Quantum Max Cut on the Chvátal graph, with weights

On 12 qubits, hᵢⱼ = (1 − SWAPᵢⱼ)/2 projects on a singlet. Bound the top eigenvalue λ of Σ w hᵢⱼ over the 24 edges:
w = 3 on 1–10, 2–8, 3–4, 5–6, 7–12
w = 2 on 1–7, 2–3, 3–7, 3–9, 4–5, 5–9, 6–11, 6–12, 7–11, 8–9, 10–11
w = 1 on 1–2, 1–5, 2–6, 4–8, 4–10, 8–12, 9–11, 10–12

Bounds are rounded outwards (lower ones down, upper ones up). Percentages come from the printed bounds, and the share of λ that the matching achieves is rounded down.

Any state's score bounds λ from below. A maximum cut, {1,3,5,8,11,12} | {2,4,6,7,9,10}, misses 1–5, 2–6, 4–10, 8–12, and scores 41/2 as a product state. Singlets on the matching 1–10, 2–8, 3–4, 5–6, 7–12, 9–11 leave 1/4 on the other edges, and score 16 + 29/4 = 23.25.

From above, a star of d edges has Σh ≤ (d+1)/2, so the positive parts of 2⟨h⟩ − 1 form a fractional matching. Its dual, yᵢ + yⱼ ≥ w with y = 3 on {8}, 2 on {1,3,5,7} and 1 on {4,6,10,11,12} (0 elsewhere), gives λ ≤ (45 + 16)/2 = 30.5.

Squares of Hermitian operators are nonnegative, and expand by h² = h and {hᵢⱼ, hᵢₖ} = (hᵢⱼ + hᵢₖ − hⱼₖ)/2. Images are under (1 2)(3 7)(4 12)(5 6)(8 10)(9 11).
  (6 − 2(h₁,₂ + h₁,₇) − h₁,₅ − 4h₁,₁₀)² = 36 − 13(h₁,₂ + h₁,₇) − 7h₁,₅ − 22h₁,₁₀ − (h₂,₅ + h₅,₇) − 2(h₂,₇ + h₅,₁₀) − 4(h₂,₁₀ + h₇,₁₀), weight 12, 2 images
  (5 − 3(h₃,₄ + h₄,₅) − (h₄,₈ + h₄,₁₀))² = 25 − 13.5(h₃,₄ + h₄,₅) − 5.5(h₄,₈ + h₄,₁₀) − 4.5h₃,₅ − 1.5(h₃,₈ + h₃,₁₀ + h₅,₈ + h₅,₁₀) − 0.5h₈,₁₀, weight 11, 2 images
  (2 − (h₄,₅ + h₅,₆ + h₅,₉))² = 4 − 2(h₄,₅ + h₅,₆ + h₅,₉) − 0.5(h₄,₆ + h₄,₉ + h₆,₉), weight 33, 2 images
  (9 − 2h₁,₅ − 4(h₄,₅ + h₅,₆ + h₅,₉))² = 81 − 20h₁,₅ − 36(h₄,₅ + h₅,₆ + h₅,₉) − 4(h₁,₄ + h₁,₆ + h₁,₉) − 8(h₄,₆ + h₄,₉ + h₆,₉), weight 11, 2 images
  (9 − 3(h₁,₇ + h₇,₁₁) − 2h₃,₇ − 6h₇,₁₂)² = 81 − 28.5(h₁,₇ + h₇,₁₁) − 20h₃,₇ − 48h₇,₁₂ − 3(h₁,₃ + h₃,₁₁) − 4.5h₁,₁₁ − 9(h₁,₁₂ + h₁₁,₁₂) − 6h₃,₁₂, weight 16, 2 images
  (5 − 2(h₃,₉ + h₅,₉ + h₈,₉ + h₉,₁₁))² = 25 − 10(h₃,₉ + h₅,₉ + h₈,₉ + h₉,₁₁) − 2(h₃,₅ + h₃,₈ + h₃,₁₁ + h₅,₈ + h₅,₁₁ + h₈,₁₁), weight 15, 2 images
  (5 − 3h₁,₁₀ − (h₄,₁₀ + h₁₀,₁₂) − 2h₁₀,₁₁)² = 25 − 15h₁,₁₀ − 6(h₄,₁₀ + h₁₀,₁₂) − 11h₁₀,₁₁ − 1.5(h₁,₄ + h₁,₁₂) − 3h₁,₁₁ − (h₄,₁₁ + h₁₁,₁₂) − 0.5h₄,₁₂, weight 42, 2 images
The weighted sum is ≥ 0, with constant 2×12×36 + 2×11×25 + 2×33×4 + 2×11×81 + 2×16×81 + 2×15×25 + 2×42×25 = 8902. Dropping non-edges, each coefficient of −h should reach 306w:
  1–2: 2×12×13 = 312
  1–5, 2–6: 12×7 + 11×20 = 304, short by 2 each
  1–7, 2–3: 12×13 + 16×28.5 = 612
  1–10, 2–8: 12×22 + 42×15 = 894, short by 24 each
  3–4, 7–12: 11×13.5 + 16×48 = 916.5, short by 1.5 each
  3–7: 2×16×20 = 640
  3–9, 7–11: 16×28.5 + 15×10 = 606, short by 6 each
  4–5, 6–12: 11×13.5 + 33×2 + 11×36 = 610.5, short by 1.5 each
  4–8, 10–12: 11×5.5 + 42×6 = 312.5
  4–10, 8–12: 11×5.5 + 42×6 = 312.5
  5–6: 2×33×2 + 2×11×36 = 924
  5–9, 6–11: 33×2 + 11×36 + 15×10 = 612
  8–9, 10–11: 15×10 + 42×11 = 612
  9–11: 2×15×10 = 300, short by 6
Since h ≤ 1, λ ≤ (8902 + 76)/306 < 29.3399.

Diagonalization certifies 26.9900 ≤ λ ≤ 26.9901. Measured from the lower end, the stars are 13% off and these squares 8.7%. At level k of a hierarchy, a semidefinite program finds the best sum of squares of degree-k polynomials in Paulis or swaps:
  Pauli level 1 (36 moments): λ ≤ 39.0001, 44% off
  swap level 1 (801 moments, 0.3 s): λ ≤ 27.2866, 1.1% off
  Pauli level 2 (801 moments, 0.7 s): λ ≤ 27.0785, 0.33% off

Uncertified ⟨h⟩ at swap level 1 (in brackets, the top eigenstate), for one edge of each symmetry class: 0.42 (0.34) on 1–2, 0.24 (0.20) on 1–5, 0.55 (0.54) on 1–7, 0.85 (0.88) on 1–10, 0.75 (0.76) on 3–4, 0.43 (0.41) on 3–7, 0.59 (0.60) on 3–9, 0.65 (0.64) on 4–5, 0.46 (0.47) on 4–8, 0.29 (0.21) on 4–10, 0.62 (0.60) on 5–6, 0.66 (0.68) on 5–9, 0.55 (0.52) on 8–9, 0.55 (0.52) on 9–11. The relaxation puts 17.505 on the 55 pairs within {1…11}, where a total spin ≥ 1/2 allows (11 − 1)(11 + 3)/8 = 17.5. That constraint with its symmetry images gains almost nothing.

Total spin 6 scores 0. For each lower total spin S, the top eigenvalue, and its bound from swap level 1 with ⟨hS²⟩ = S(S+1)⟨h⟩ imposed:
  S = 5, irrep [11,1], dimension 12 − 1 = 11: 7.242; bound 7.342
  S = 4, irrep [10,2], dimension 66 − 12 = 54: 13.547; bound 14.158
  S = 3, irrep [9,3], dimension 220 − 66 = 154: 18.638; bound 19.672
  S = 2, irrep [8,4], dimension 495 − 220 = 275: 22.753; bound 23.726
  S = 1, irrep [7,5], dimension 792 − 495 = 297: 25.680; bound 26.287
  S = 0, irrep [6,6], dimension 924 − 792 = 132: 26.990; bound 27.276
Only S = 0 has a bound reaching λ.

By the printed squares alone, the matching achieves 23.25/29.3399 ≥ 79.2% of λ.